Weighted Anderson clusters for the spin-(½, ½, 1) Heisenberg three-leg ladder

Each cell n ∈ ℤ has spins aₙ, bₙ and cₙ of lengths ½, ½ and 1 (ħ = 1), and

H = Σₙ [aₙ·aₙ₊₁ + bₙ·bₙ₊₁ + cₙ·cₙ₊₁ − 0.5 (aₙ·bₙ + bₙ·cₙ)].

Bound the ground-state energy per cell, e, by sharing each coupling among its copies in a finite cluster, equally and then optimally.

Gaps and percentage ranges come from the printed, rounded bounds, and the ranges are rounded outwards (lower ends down, upper ends up).

If the translates of K add up to H, then e is at least K's lowest level. All bounds are verified and rounded outwards. On the consecutive sites a₁, b₁, c₁, a₂, b₂, c₂ (written a₁…c₂), equal shares give

K = a₁·a₂ + b₁·b₂ + c₁·c₂ − (1/4) (a₁·b₁ + a₂·b₂ + b₁·c₁ + b₂·c₂).

The sectors of K begin at −3.575 for total spin 0 (6 multiplets), −2.764 for 1 (13), −1.820 for 2 (11), −0.775 for 3 (5) and 1.125 for 4 (1). So e ≥ −3.575.

On b₁…c₃, equal shares give

K = a₂·a₃ + (1/2) (b₁·b₂ + b₂·b₃ + c₁·c₂ + c₂·c₃) − (1/4) (a₂·b₂ + a₃·b₃) − (1/6) (b₁·c₁ + b₂·c₂ + b₃·c₃).

The lowest sectors of K begin at −2.619 for total spin ½ (43 multiplets), −2.91501 for 3/2 (59), −2.188 for 5/2 (46) and −1.275 for 7/2 (23). So e ≥ −2.916.

The lowest multiplet has ⟨b₁·b₂⟩ = −0.472 and ⟨b₂·b₃⟩ = −0.478; ⟨a₂·b₂⟩ = 0.083 and ⟨a₃·b₃⟩ = 0.091; ⟨b₁·c₁⟩ = 0.38, ⟨b₂·c₂⟩ = 0.29 and ⟨b₃·c₃⟩ = 0.38. To first order, moving part of a positive coupling to a copy with a higher mean, or of a negative coupling to a copy with a lower mean, raises the level. Optimizing and rounding gives

K = a₂·a₃ + 0.5 b₁·b₂ + 0.5 b₂·b₃ + 0.5 c₁·c₂ + 0.5 c₂·c₃ − 0.37 a₂·b₂ − 0.13 a₃·b₃ + 0.09 b₁·c₁ − 0.68 b₂·c₂ + 0.09 b₃·c₃.

The lowest sectors of K begin at −2.872 for total spin ½, −2.877 for 3/2, −2.144 for 5/2 and −1.236 for 7/2. So e ≥ −2.877.

Matrix-product states of bond dimension χ give e ≤ −2.164 (χ = 2), −2.324 (χ = 4), −2.432 (χ = 8), −2.458 (χ = 16), −2.471 (χ = 32) and −2.474 (χ = 48). For 8 of the 17 clusters tried, picked by their results, the table has the lower bound with equal shares, that level's total spin, and the bound with optimized shares. A gap is the distance to −2.474 as a fraction of |e| ≈ 2.474.

cluster | spins | states | equal shares | total spin | gap | optimized | gap | time
a₁…c₂ | 6 | 144 | −3.575 | 0 | 45% | −3.575 | 45% | 0.02 s
c₁…c₃ | 7 | 432 | −3.089 | 1 | 25% | −3.087 | 25% | 0.05 s
a₁…b₃ | 8 | 576 | −3.123 | 1 | 26% | −3.100 | 25% | 0.06 s
b₁…c₃ | 8 | 864 | −2.916 | 3/2 | 18% | −2.877 | 16% | 0.09 s
c₁…a₄ | 8 | 864 | −2.869 | ½ | 16% | −2.856 | 15% | 0.09 s
a₁…c₃ | 9 | 1728 | −2.707 | 2 | 9.4% | −2.648 | 7.0% | 0.1 s
c₁…c₄ | 10 | 5184 | −2.718 | 1 | 9.9% | −2.641 | 6.8% | 0.4 s
b₁…c₄ | 11 | 10368 | −2.725 | ½ | 10% | −2.640 | 6.7% | 1 s

So −2.640 ≤ e ≤ −2.474. The lower bound comes from the row b₁…c₄, whose shares are listed below. On a₁…c₃ optimizing gains 0.059. With the rest kept equal, reweighting aₙ·aₙ₊₁, bₙ·bₙ₊₁ and cₙ·cₙ₊₁ alone recovers under 0.1% of the unrounded gain; aₙ·bₙ and bₙ·cₙ alone, over 99.9%.

On b₁…c₄, the rounded shares below, listed from left to right, prove e ≥ −2.640. At the optimum, some state of the lowest level gives all copies of a term one mean. The means are uncertified.

term | copies' means at equal shares | new shares | common mean at the optimum | trial state
aₙ·aₙ₊₁ | −0.49, −0.49 | 0.5, 0.5 | −0.487 | −0.428
bₙ·bₙ₊₁ | −0.58, −0.31, −0.56 | 0.11, 0.49, 0.4 | −0.447 | −0.405
cₙ·cₙ₊₁ | −1.69, −1.17, −1.68 | 0.17, 0.5, 0.33 | −1.469 | −1.366
aₙ·bₙ | 0.14, 0.13, 0.16 | 0.01, −0.58, 0.07 | 0.136 | 0.171
bₙ·cₙ | 0.34, 0.30, 0.30, 0.34 | 0.04, −0.13, −0.45, 0.04 | 0.335 | 0.380

The classical energy is −1.875, so fluctuations deepen it by 31.9 to 40.8%. Linear spin-wave theory gives −2.4021, above [−2.640, −2.474].

With coupling J on aₙ·bₙ and bₙ·cₙ, the cluster b₁…c₃ has these rounded best shares. The upper bounds use χ ≤ 16.

J | equal-share bound | shares of bₙ·bₙ₊₁ | cₙ·cₙ₊₁ | aₙ·bₙ | bₙ·cₙ | e ≥ | e ≤
−0.25 | −2.818 | 0.5, 0.5 | 0.5, 0.5 | −0.2, −0.05 | 0.05, −0.35, 0.05 | −2.789 | −2.328
−0.75 | −3.033 | 0.5, 0.5 | 0.5, 0.5 | −0.6, −0.15 | 0.1, −0.95, 0.1 | −2.996 | −2.606
−1 | −3.166 | 0.5, 0.5 | 0.5, 0.5 | −0.8, −0.2 | 0.1, −1.2, 0.1 | −3.131 | −2.765
−1.5 | −3.458 | 0.5, 0.5 | 0.5, 0.5 | −1.15, −0.35 | 0.15, −1.8, 0.15 | −3.428 | −3.099